Proving Temple's hypothesis for ¹A′, ³A′ and ³A″ in He₂H³⁺ (isosceles triangle with apex angle 30°, R = 1.25 bohr)

Two electrons move in the continuum around fixed nuclei: He(1) and H are each a distance R from He(2), at an angle of 30°, where R = 1.25. In atomic units Ĥ = h₁ + h₂ + 1/r₁₂, with h = −∇²/2 − 2/r_He(1) − 2/r_He(2) − 1/r_H. Energies omit the nuclear repulsion, 2/0.647 + 2/1.25 + 4/1.25 ≈ 7.891. The point group is Cs, with He(1) at (0.55, 0, 0), He(2) at (−0.67, −0.29, 0) and H at (0.24, 0.57, 0). In each of the sectors ¹A′ (totally symmetric), ³A′ and ³A″ (transforming like z), the levels are E₀ ≤ E₁ ≤ …, with each multiplet counted once. How much repulsion must a bound on E₁ keep for Temple's inequality to bound E₀?

Bounds are rounded outwards (lower ones and ρ down, upper ones up). Gaps and widths come from the printed numbers, and the gaps are rounded up.

For a normalized ψ of K symmetrized correlated Gaussians, λ = ⟨Ĥ⟩ is an upper bound and r = (Ĥ − λ)ψ is the residual. If λ < ρ ≤ E₁, then (Ĥ − E₀)(Ĥ − ρ) ≥ 0, which gives Temple's E₀ ≥ λ − ‖r‖²/(ρ − λ). Even with half its kinetic energy, h is certified to stay above −7.5. So with T the electrons' kinetic energy and any s > 0, Ĥ + c ≥ (T + s)/2 for c = 15 + s/2. Dividing the product by Ĥ + c discounts the residual's short wavelengths, and gives the weighted bound E₀ ≥ λ − μ(ρ + c)/(ρ − λ) for a certified μ ≥ 2⟨r|(T + s)⁻¹|r⟩. Both norms are rounded up far enough to cover the rounding of λ.

The states of h below −0.58 are counted by the eigenvalues above 1 of its Birman–Schwinger kernel. Expanding that in 1950 Sturmians, with a bound on the rest, shows that eigenvalue number 31 is at most 0.966, so there are only 30: 20×a′ + 10×a″. Gaussian orbitals |i⟩ approximate those, and 5×a′ + 2×a″ more, marked °, allow for correlation. Bounds on their residuals prove h ≥ Σ eᵢ|i⟩⟨i| − 0.58(1 − P), where P projects on all 37. These are the main ones used below, with their radius about the centre of charge, their mean inverse distance from each kind of centre (which shows where they sit) and their e:

orbital | √⟨r²⟩ | ⟨1/r_He(1)⟩ | ⟨1/r_He(2)⟩ | ⟨1/r_H⟩ | e
1a′ | 0.802 | 1.90 | 1.19 | 1.49 | −5.280
2a′ | 1.06 | 1.23 | 1.85 | 0.99 | −3.768
3a′ | 1.35 | 0.97 | 0.76 | 1.12 | −2.578
1a″ | 1.47 | 0.83 | 0.75 | 0.80 | −2.361
4a′ | 2.1 | 0.71 | 0.57 | 0.65 | −1.934
5a′ | 2.0 | 0.68 | 0.71 | 0.64 | −1.565
6a′ | 2.3 | 0.58 | 0.63 | 0.55 | −1.486
7a′ | 2.4 | 0.54 | 0.60 | 0.54 | −1.443
2a″ | 2.2 | 0.55 | 0.57 | 0.54 | −1.404
3a″ | 2.5 | 0.49 | 0.47 | 0.49 | −1.283
9a′ | 3.1 | 0.46 | 0.40 | 0.49 | −1.212
4a″ | 3.2 | 0.42 | 0.40 | 0.41 | −1.155
15a′ | 4.6 | 0.30 | 0.32 | 0.29 | −0.796
6a″ | 4.4 | 0.31 | 0.32 | 0.30 | −0.785
11a″° | 2.4 | 0.88 | 0.96 | 0.78 | −0.258
23a′° | 2.4 | 1.14 | 1.39 | 0.86 | −0.214
24a′° | 2.6 | 1.15 | 0.73 | 1.35 | −0.119

Without repulsion a configuration has its bare energy, the sum of its e. A state with an electron outside P is only known to lie above −5.280 − 0.58 = −5.860, a ceiling on every bound from these orbitals. Bazley's projection restores part of the repulsion: by Cauchy–Schwarz, 1/r₁₂ is at least the operator that is (Q r₁₂ Q)⁻¹ on a set Q of configurations and 0 elsewhere, so that replacement lowers every level. A bound is set either by an eigenvalue of the matrix inside Q or by something left outside. Q starts from the lowest two configurations. Each later step adds the lowest one outside if that holds the bound down, and otherwise the one that gains most at that step. The first few give a certificate: with their bare energies D on a diagonal and a rounded matrix M ≥ Q r₁₂ Q, completing squares in D + M⁻¹ − x leaves as many negative ones as there are eigenvalues below x. That is done with the exact M⁻¹ and shown rounded, without terms under 0.0005, and rounding M and x can leave it a little below the table's row for the same configurations. The conclusions use each table's last row, and not these short certificates. Each table also shows how far below λ the two bounds on E₀ fall with that ρ, rounded up.

¹A′ has 25·26/2 (a′⊗a′) + 12·13/2 (a″⊗a″) = 403 configurations. With K = 256 (49 s), λ = −9.3470457, ‖r‖² = 0.163, s = 2, c = 16 and μ = 1.10×10⁻⁵.

added to Q | its bare energy | ρ set by | ρ | ρ − λ | Temple gap | weighted gap
nothing |  | 1a′ 2a′ | −9.048 | 0.2990457 | 0.546 | 0.0002558
(1a′)² | −5.280 − 5.280 = −10.560 | 1a′ 2a′ | −9.048 | 0.2990457 | 0.546 | 0.0002558
1a′ 2a′ | −5.280 − 3.768 = −9.048 | Q's matrix | −8.050 | 1.2970457 | 0.126 | 0.0000675
1a′ 23a′° | −5.280 − 0.214 = −5.494 | Q's matrix | −8.036 | 1.3110457 | 0.125 | 0.0000669
1a′ 6a′ | −5.280 − 1.486 = −6.766 | Q's matrix | −8.020 | 1.3270457 | 0.123 | 0.0000662
1a′ 7a′ | −5.280 − 1.443 = −6.723 | Q's matrix | −8.007 | 1.3400457 | 0.122 | 0.0000657
1a′ 15a′ | −5.280 − 0.796 = −6.076 | Q's matrix | −7.996 | 1.3510457 | 0.121 | 0.0000652
all 403 |  | Q's matrix | −7.906 | 1.4410457 | 0.114 | 0.0000618

Dropping the repulsion already gives ρ > λ. For the first three, with x = −8.037:

rows of M | rows of M⁻¹, to four decimals | diagonal of D + M⁻¹ − x
1.007  −0.131  −0.004 | 1.0101  0.1310  0.0140 | −1.5129
−0.131  1.030  −0.183 | 0.1310  1.0039  0.0923 | −0.0071
−0.004  −0.183  1.996 | 0.0140  0.0923  0.5095 | 3.0525

The quadratic form is about 3.052(v₃ + 0.005v₁ + 0.030v₂)² − 1.513(v₁ − 0.086v₂)² + 0.0014v₂². Outside Q nothing is below 1a′ 3a′ at −7.858, so E₁ ≥ −8.037, against the table's −8.036.

³A′ has 25·24/2 (a′⊗a′) + 12·11/2 (a″⊗a″) = 366 configurations. With K = 256 (43 s), λ = −8.2832298, ‖r‖² = 0.171, s = 2, c = 16 and μ = 1.24×10⁻⁵.

added to Q | its bare energy | ρ set by | ρ | ρ − λ | Temple gap | weighted gap
nothing |  | 1a′ 3a′ | −7.858 | 0.4252298 | 0.403 | 0.0002375
1a′ 2a′ | −5.280 − 3.768 = −9.048 | 1a′ 3a′ | −7.858 | 0.4252298 | 0.403 | 0.0002375
1a′ 3a′ | −5.280 − 2.578 = −7.858 | 1a′ 4a′ | −7.214 | 1.0692298 | 0.160 | 0.0001019
1a′ 4a′ | −5.280 − 1.934 = −7.214 | Q's matrix | −7.213 | 1.0702298 | 0.160 | 0.0001019
1a′ 9a′ | −5.280 − 1.212 = −6.492 | Q's matrix | −7.203 | 1.0802298 | 0.159 | 0.0001010
3a′ 4a′ | −2.578 − 1.934 = −4.512 | Q's matrix | −7.194 | 1.0892298 | 0.157 | 0.0001003
1a′ 24a′° | −5.280 − 0.119 = −5.399 | Q's matrix | −7.189 | 1.0942298 | 0.157 | 0.0000999
all 366 |  | Q's matrix | −7.153 | 1.1302298 | 0.152 | 0.0000971

Dropping the repulsion already gives ρ > λ. For the first three, with x = −7.214:

rows of M | rows of M⁻¹, to four decimals | diagonal of D + M⁻¹ − x
1.477  −0.007  −0.030 | 0.6773  0.0031  0.0099 | −1.1567
−0.007  1.550  −0.012 | 0.0031  0.6452  0.0038 | 0.0012
−0.030  −0.012  2.060 | 0.0099  0.0038  0.4856 | 0.4856

The quadratic form is about −1.157(v₁ − 0.003v₂ − 0.009v₃)² + 0.486(v₃ + 0.008v₂)² + 0.0012v₂². Outside Q nothing is below 1a′ 5a′ at −6.845, so E₁ ≥ −7.214, against the table's −7.213.

³A″ has 25·12 (a′⊗a″) = 300 configurations. With K = 256 (63 s), λ = −6.953935, ‖r‖² = 0.118, s = 5, c = 17.5 and μ = 3.24×10⁻⁵.

added to Q | its bare energy | ρ set by | ρ | ρ − λ | Temple gap | weighted gap
nothing |  | 1a′ 2a″ | −6.684 | 0.269935 | 0.438 | 0.001299
1a′ 1a″ | −5.280 − 2.361 = −7.641 | 1a′ 2a″ | −6.684 | 0.269935 | 0.438 | 0.001299
1a′ 2a″ | −5.280 − 1.404 = −6.684 | 1a′ 3a″ | −6.563 | 0.390935 | 0.302 | 0.000907
1a′ 3a″ | −5.280 − 1.283 = −6.563 | 1a′ 4a″ | −6.435 | 0.518935 | 0.228 | 0.000691
1a′ 4a″ | −5.280 − 1.155 = −6.435 | Q's matrix | −6.235 | 0.718935 | 0.165 | 0.000508
1a′ 6a″ | −5.280 − 0.785 = −6.065 | Q's matrix | −6.227 | 0.726935 | 0.163 | 0.000503
1a′ 11a″° | −5.280 − 0.258 = −5.538 | Q's matrix | −6.219 | 0.734935 | 0.161 | 0.000498
all 300 |  | Q's matrix | −6.210 | 0.743935 | 0.159 | 0.000492

Dropping the repulsion already gives ρ > λ. For the first three, with x = −6.235:

rows of M | rows of M⁻¹, to four decimals | diagonal of D + M⁻¹ − x
1.635  −0.074  −0.013 | 0.6126  0.0203  0.0033 | −0.7934
−0.074  2.230  −0.001 | 0.0203  0.4491  0.0003 | 0.0001
−0.013  −0.001  2.429 | 0.0033  0.0003  0.4117 | 0.0837

The quadratic form is about −0.793(v₁ − 0.026v₂ − 0.004v₃)² + 0.0837(v₃ + 0.005v₂)² + 0.0006v₂². Outside Q nothing is below 1a′ 4a″ at −6.435, so E₁ ≥ −6.435.

Below, E₀ is enclosed by λ and the smallest gap. Separate Ritz calculations bound E₁ from above. The width of E₀'s enclosure is given relative to the ionization energy (the ion's ground energy, from a separate trial function, less this level's upper bound: −5.273 + 9.347 = 4.074 for ¹A′, −5.273 + 8.283 = 3.010 for ³A′, −5.273 + 6.953 = 1.680 for ³A″).

sector | leading configurations of E₀ → E₁ (uncertified) | E₀ | width | E₁ | E₁ − E₀
¹A′ | (1a′)² (96%) → 1a′ 2a′ (94%) | [−9.3471075, −9.3470457] | 0.0015% | [−7.906, −7.801] | [1.441, 1.547]
³A′ | 1a′ 2a′ (over 99%) → 1a′ 3a′ (98%) | [−8.2833269, −8.2832298] | 0.0032% | [−7.153, −7.125] | [1.130, 1.159]
³A″ | 1a′ 1a″ (97%) → 1a′ 2a″ (92%) | [−6.954427, −6.953935] | 0.029% | [−6.21, −6.185] | [0.743, 0.770]

The second Ritz value of ψ's Gaussians, −7.029 in ³A′ and −6.156 in ³A″, is above E₁ and would be a false ρ. The lowest triplet is ³A′, as the same methods give ³A″ ≥ −6.954427.